LiH₃⁵⁺ as a chain of two pairs, lowest π state: a lower bound from the local energy of a combination of Slater functions

An electron moves around these fixed nuclei, with positions (x, y, z) in bohr:
  1: charge 3 at (0, 0, −0.75)
  2: charge 1 at (0, 0, 2.45)
  3: charge 1 at (0, 0, 7.25)
  4: charge 1 at (0, 0, 10.45)
E is the lowest level that is odd in x. In atomic units, without the constant repulsion between the nuclei, H = −∇²/2 + V, where V is the sum over the nuclei of −(charge)/(distance from the nucleus). The lowest such state is χ = x times a positive function, as it has no nodes beyond those that its symmetry forces. Since ∇²χ = 0, ∇²(χf) = χΔf, where Δf = ∇²f + 2∇χ·∇f/χ.
A variational calculation with many Gaussians gives E ≈ −1.6407 (computed). The task is to prove a lower bound without a basis set.

Terms that are alike share a coefficient, and are written as sums:
  Σ is over all the nuclei
  Σ_A is over nucleus 1
  Σ_B is over nucleus 2
  Σ_K is over the pair (1, 2), 3.2 apart
  Σ_L is over the pair (3, 4), 3.2 apart
  Σ_M is over the pair (2, 3), 4.8 apart
Inside a sum, a is the electron's distance from the first nucleus and b from the second. So |∇a| = 1 and Δa = 4/a, and c = ∇a·∇b is the cosine of the angle between the directions to the two nuclei. Also r² = x² + y² + z².

For a positive function P, which may have cusps but no kink across a surface, the local energy of φ = χP is
  W = Hφ/φ = V − ΔP/(2P).
For any state ψ of this symmetry, integration by parts gives ⟨ψ|H − W|ψ⟩ = ∫|∇ψ − ψ∇φ/φ|²/2 ≥ 0, so E ≥ inf W (Barta's inequality). If P is a linear combination of fixed functions, W ≥ a given bound is one linear constraint on the coefficients for each point, so the best bound comes from linear programs, and needs no integrals. Only a few constraints are active. Adding a multiple of f to P changes W at the rate ((V − W)f − Δf/2)/P. The sum of these rates, weighted by the active constraints' Lagrange multipliers, is the rate at which the best bound starts to change, so it gives the coefficient's sign. The exception is an f that outgrows P far away, as a negative coefficient would then make P negative. Limits are for ε → 0⁺. Where W diverges, the constraint is that its leading coefficient is not negative, and the rates are those of that coefficient. The rates use the printed coefficients. Multipliers and optimized values are only computed. The multipliers add up to 1, apart from those where W diverges, and negligible ones are left out. “Proved” means that P > 0 and W ≥ the bound were verified for all configurations by interval arithmetic on boxes, with 1/r as a coordinate far away, and with each pole bounded through its coefficient. Proved bounds are rounded down, and the gaps and their percentages come from the bounds and E as printed.

Far away, W tends to −k²/2 if P falls off as exp(−kr), so the bound can only approach E if k ≤ √(−2E) ≈ 1.81. Start with equal orbitals on all the nuclei, P = Σ(exp(−1.6a)). At a nucleus, W has a pole with coefficient 3.2/P minus the charge. For one nucleus of each kind:
  nucleus 1: P ≈ 1.006, coefficient 0.181
  nucleus 2: P ≈ 1.006, coefficient 2.181
  nucleus 3: P ≈ 1.006, coefficient 2.181
  nucleus 4: P ≈ 1.006, coefficient 2.181
No pole is negative, and E ≥ −2.13 is proved, which leaves a gap of 0.49 to the computed E. W is lowest at (0, 0, 0.6), 1.4 from nucleus 1, which is constraint (1).

Each new term comes from a scan of simple ones, with exponents and constants sized from the variational calculation. Every candidate in turn is added, with all the coefficients roughly optimized, and is set aside if that fails or makes them very large. One of the rest is picked by how close its bound comes to the computed E, with a penalty for a long formula. The other candidates shown are sampled afterwards, favouring those that gain, but leaving out any that beat it or nearly tie. Pairs of the candidates shown are tried too, though some may be skipped. A pair is kept only if it looks clearly better than those tried that include the term picked and have no tiny coefficient. The search also tries dropping a term that it added earlier. These tries are reported only when they are adopted.

Round 1. About 120 candidates are tried for a term βf, including these:
  f = z exp(−3√(2 + r²)), Δf = (9r²z/(2 + r²) + 3r²z/((2 + r²)√(2 + r²)) − 21z/√(2 + r²)) exp(−3√(2 + r²)).
  f = Σ_M((b − a) exp(−1.6b)), Δf = Σ_M((−4/a + 4/b − 9.6 + 6.4a/b − 2.56a + 2.56b + 3.2c) exp(−1.6b)).
  f = Σ_K(exp(−1.28a − 0.32b)), Δf = Σ_K((−5.12/a − 1.28/b + 0.1024(17 + 8c)) exp(−1.28a − 0.32b)).
  f = Σ_L(exp(−0.8a − 0.8b)), Δf = Σ_L((−3.2/a − 3.2/b + 1.28(1 + c)) exp(−0.8a − 0.8b)).
With all the coefficients optimized again:
  f | rate at (1) | best β | bound
  z exp(−3√(2 + r²)) | 0.18 | 3.0 | −1.86
  Σ_M((b − a) exp(−1.6b)) | −0.0011 | no gain (meaning under about 1% of what is left to gain)
  Σ_K(exp(−1.28a − 0.32b)) | 0.52 | 1.2 | −1.77
  Σ_L(exp(−0.8a − 0.8b)) | −0.000020 | no gain
Keep Σ_K(exp(−1.28a − 0.32b)), so that P = Σ(exp(−1.6a)) + β Σ_K(exp(−1.28a − 0.32b)).
With β = 1.15, E ≥ −1.767 is proved, which leaves a gap of 0.13.
At the optimum, the active constraints are:
  (1) (0.4, 0, 0.7), 1.5 from nucleus 1: multiplier 1
  (2) (ε, 0, −0.75), on nucleus 1: the coefficient of 1/ε in W, multiplier 1.6

Round 2. About 120 candidates are tried for a term γf, including these:
  f = Σ_B(exp(−1.6a)), Δf = Σ_B((2.56 − 6.4/a) exp(−1.6a)).
  f = Σ_A(exp(−1.6a)), Δf = Σ_A((2.56 − 6.4/a) exp(−1.6a)).
  f = Σ_A(exp(−1.6a)/(5 + a)), Δf = Σ_A((−6.4/(a(5 + a)) + 2.56/(5 + a) − 4/(a(5 + a)²) + 3.2/(5 + a)² + 2/(5 + a)³) exp(−1.6a)).
  f = Σ_B(a exp(−3a)), Δf = Σ_B((4/a − 18 + 9a) exp(−3a)).
  f = Σ_M((b − a) exp(−1.6b)).
With all the coefficients optimized again:
  f | rates at (1), (2) | weighted sum | best γ | bound
  Σ_B(exp(−1.6a)) | −0.13, −0.013 | −0.15 | −0.82 | −1.691
  Σ_A(exp(−1.6a)) | −0.072, 0.14 | 0.15 | 4.8 | −1.691
  Σ_A(exp(−1.6a)/(5 + a)) | −0.015, 0.085 | 0.12 | 12 | −1.684
  Σ_B(a exp(−3a)) | −0.039, −0.00046 | −0.040 | −2.4 | −1.698
  Σ_M((b − a) exp(−1.6b)) | −0.00090, −0.000028 | −0.00094 | no gain
Keep Σ_A(exp(−1.6a)/(5 + a)), so that P = Σ(exp(−1.6a)) + β Σ_K(exp(−1.28a − 0.32b)) + γ Σ_A(exp(−1.6a)/(5 + a)).
With γ = 10 and β = 4.4, E ≥ −1.685 is proved, which leaves a gap of 0.044.
At the optimum, the active constraints are:
  (1) (0.7, 0, −1.9), 1.3 from nucleus 1: multiplier 0.55
  (2) (2.2, 0, 0.9), 2.7 from nucleus 2: multiplier 0.45

Round 3. So far k = 1.6. Try other values in P = Σ(exp(−ka)) + β Σ_K(exp(−0.8ka − 0.2kb)) + γ Σ_A(exp(−ka)/(5 + a)), optimizing the coefficients for each:
  k = 1.3: set aside (meaning that the optimization failed, or made a coefficient far larger)
  k = 1.4: set aside
  k = 1.5: set aside
  k = 1.6: −1.684
  k = 1.7: −1.748
  k = 1.8: −1.877
So k stays at 1.6.

Round 4. About 120 candidates are tried for a term δf, including these:
  f = Σ_M(exp(−0.8a − 0.8b)), Δf = Σ_M((−3.2/a − 3.2/b + 1.28(1 + c)) exp(−0.8a − 0.8b)).
  f = Σ_K(b exp(−1.6a)), Δf = Σ_K((4/b − 6.4b/a + 2.56b − 3.2c) exp(−1.6a)). It outgrows P far away, so δ ≥ 0.
  f = Σ_M(exp(−1.6a)/(5 + b)), Δf = Σ_M((−6.4/(a(5 + b)) + 2.56/(5 + b) − 4/(b(5 + b)²) + 3.2c/(5 + b)² + 2/(5 + b)³) exp(−1.6a)).
  f = Σ_K(exp(−0.32a − 1.28b)), Δf = Σ_K((−1.28/a − 5.12/b + 0.1024(17 + 8c)) exp(−0.32a − 1.28b)).
With all the coefficients optimized again:
  f | rates at (1), (2) | weighted sum | best δ | bound
  Σ_M(exp(−0.8a − 0.8b)) | −0.000066, −0.0020 | −0.00094 | no gain
  Σ_K(b exp(−1.6a)) | 0.38, −0.082 | 0.17 | 0.47 | −1.667
  Σ_M(exp(−1.6a)/(5 + b)) | −0.00020, −0.0025 | −0.0012 | −3.8 | −1.678
  Σ_K(exp(−0.32a − 1.28b)) | −0.0054, 0.022 | 0.0069 | 0.23 | −1.683
Keep Σ_K(b exp(−1.6a)), so that P = Σ(exp(−1.6a)) + β Σ_K(exp(−1.28a − 0.32b)) + γ Σ_A(exp(−1.6a)/(5 + a)) + δ Σ_K(b exp(−1.6a)).
With δ = 0.5, γ = 20 and β = 11.6, E ≥ −1.668 is proved, which leaves a gap of 0.027.
At the optimum, the active constraints are:
  (1) (1.2, 0, −0.7), 1.2 from nucleus 1: multiplier 0.73
  (2) (2.3, 0, 1.4), 2.5 from nucleus 2: multiplier 0.25
  (3) (3.4, 0, 4.4), 3.9 from nucleus 2: multiplier 0.02

Round 5. About 120 candidates are tried for a term ηf, including these:
  f = Σ_A(a exp(−3a)), Δf = Σ_A((4/a − 18 + 9a) exp(−3a)).
  f = Σ_M(ab exp(−1.5a − 1.5b)), Δf = Σ_M((4a/b + 4b/a − 9a − 9b + 2c + 4.5ab − 3ac − 3bc + 4.5abc) exp(−1.5a − 1.5b)).
  f = Σ_B(exp(−1.6a)).
  f = z exp(−3√(2 + r²)).
  f = z² exp(−1.6√(2 + r²))/(2 + r²), Δf = (2/(2 + r²) − 14.4z²/((2 + r²)√(2 + r²)) − 18z²/(2 + r²)² + 2.56r²z²/(2 + r²)² + 8r²z²/((2 + r²)²√(2 + r²)) + 8r²z²/(2 + r²)³) exp(−1.6√(2 + r²)).
With all the coefficients optimized again:
  f | rates at (1), (2), (3) | weighted sum | best η | bound
  Σ_A(a exp(−3a)) | 0.0051, −0.0032, −0.000034 | 0.0029 | 0.46 | −1.6658
  Σ_M(ab exp(−1.5a − 1.5b)) | −0.0000020, −0.00023, −0.0047 | −0.00015 | no gain
  Σ_B(exp(−1.6a)) | −0.0044, 0.0048, 0.041 | −0.0012 | no gain
  z exp(−3√(2 + r²)) | −0.0015, −0.00045, −0.000073 | −0.0012 | −4.5 | −1.6634
  z² exp(−1.6√(2 + r²))/(2 + r²) | 0.0013, 0.0059, 0.00087 | 0.0024 | 1.3 | −1.6664
Keep z exp(−3√(2 + r²)), so that P = Σ(exp(−1.6a)) + β Σ_K(exp(−1.28a − 0.32b)) + γ Σ_A(exp(−1.6a)/(5 + a)) + δ Σ_K(b exp(−1.6a)) + ηz exp(−3√(2 + r²)).
With η = −4, δ = 0.5, γ = 17.6 and β = 11.4, E ≥ −1.664 is proved, which leaves a gap of 0.023.
At the optimum, the active constraints are:
  (1) (1, 0, −1), 1.0 from nucleus 1: multiplier 0.49
  (2) (1.7, 0, 1), 2.2 from nucleus 2: multiplier 0.35
  (3) (3.4, 0, 4.4), 3.9 from nucleus 2: multiplier 0.16

Round 6. About 120 candidates are tried for a term ζf, including these:
  f = Σ_K((a + b) exp(−0.8a − 0.8b)), Δf = Σ_K((4/a − 3.2(a + b)/a + 4/b − 3.2(a + b)/b − 3.2(1 + c) + 1.28(1 + c)(a + b)) exp(−0.8a − 0.8b)).
  f = Σ_B(a exp(−3a)).
  f = z² exp(−1.6√(2 + r²))/(2 + r²).
With all the coefficients optimized again:
  f | rates at (1), (2), (3) | weighted sum | best ζ | bound
  Σ_K((a + b) exp(−0.8a − 0.8b)) | −0.040, 0.13, 0.17 | 0.053 | 0.064 | −1.6623
  Σ_B(a exp(−3a)) | −0.00014, −0.0087, −0.013 | −0.0052 | −2.0 | −1.6592
  z² exp(−1.6√(2 + r²))/(2 + r²) | 0.0048, 0.0081, 0.00085 | 0.0053 | 0.51 | −1.6617
Keep Σ_B(a exp(−3a)), so that P = Σ(exp(−1.6a)) + β Σ_K(exp(−1.28a − 0.32b)) + γ Σ_A(exp(−1.6a)/(5 + a)) + δ Σ_K(b exp(−1.6a)) + ηz exp(−3√(2 + r²)) + ζ Σ_B(a exp(−3a)).
With ζ = −2, η = −7, δ = 0.7, γ = 30 and β = 16.3, E ≥ −1.6594 is proved, which leaves a gap of 0.019.
At the optimum, the active constraints are:
  (1) (1.2, 0, −0.8), 1.2 from nucleus 1: multiplier 0.897
  (2) (0, 0, 0.7), 1.5 from nucleus 1: multiplier 0.07
  (3) (3.8, 0, 4.4), 4.3 from nucleus 2: multiplier 0.03
  (4) (0.6, 0, 1.8), 0.88 from nucleus 2: multiplier 0.003

Round 7. About 120 candidates are tried for a term κf, including these:
  f = Σ_K(b² exp(−1.6a)), Δf = Σ_K((10 − 6.4b²/a + 2.56b² − 6.4bc) exp(−1.6a)). It outgrows P far away, so κ ≥ 0.
  f = Σ_A(exp(−1.6a)/(1 + a)), Δf = Σ_A((−6.4/(a(1 + a)) + 2.56/(1 + a) − 4/(a(1 + a)²) + 3.2/(1 + a)² + 2/(1 + a)³) exp(−1.6a)).
  f = Σ_A(a² exp(−3a)), Δf = Σ_A((10 − 24a + 9a²) exp(−3a)).
With all the coefficients optimized again:
  f | rates at (1), (2), (3), (4) | weighted sum | best κ | bound
  Σ_K(b² exp(−1.6a)) | −0.011, −0.53, 0.049, −0.18 | −0.046 | no gain
  Σ_A(exp(−1.6a)/(1 + a)) | −0.0037, −0.011, −0.00060, −0.0087 | −0.0041 | −0.84 | −1.6555
  Σ_A(a² exp(−3a)) | 0.011, 0.0020, −0.00014, −0.0067 | 0.010 | 0.64 | −1.6542
Keep Σ_A(a² exp(−3a)), so that P = Σ(exp(−1.6a)) + β Σ_K(exp(−1.28a − 0.32b)) + γ Σ_A(exp(−1.6a)/(5 + a)) + δ Σ_K(b exp(−1.6a)) + ηz exp(−3√(2 + r²)) + ζ Σ_B(a exp(−3a)) + κ Σ_A(a² exp(−3a)).
With κ = 0.6, ζ = −2.1, η = −6, δ = 0.5, γ = 27 and β = 14.4, E ≥ −1.6546 is proved, which leaves a gap of 0.014.

In all, P = Σ(exp(−1.6a)) + 14.4 Σ_K(exp(−1.28a − 0.32b)) + 27 Σ_A(exp(−1.6a)/(5 + a)) + 0.5 Σ_K(b exp(−1.6a)) − 6z exp(−3√(2 + r²)) − 2.1 Σ_B(a exp(−3a)) + 0.6 Σ_A(a² exp(−3a))
gives E ≥ −1.6546. The gap is 0.85% of the binding energy, −E.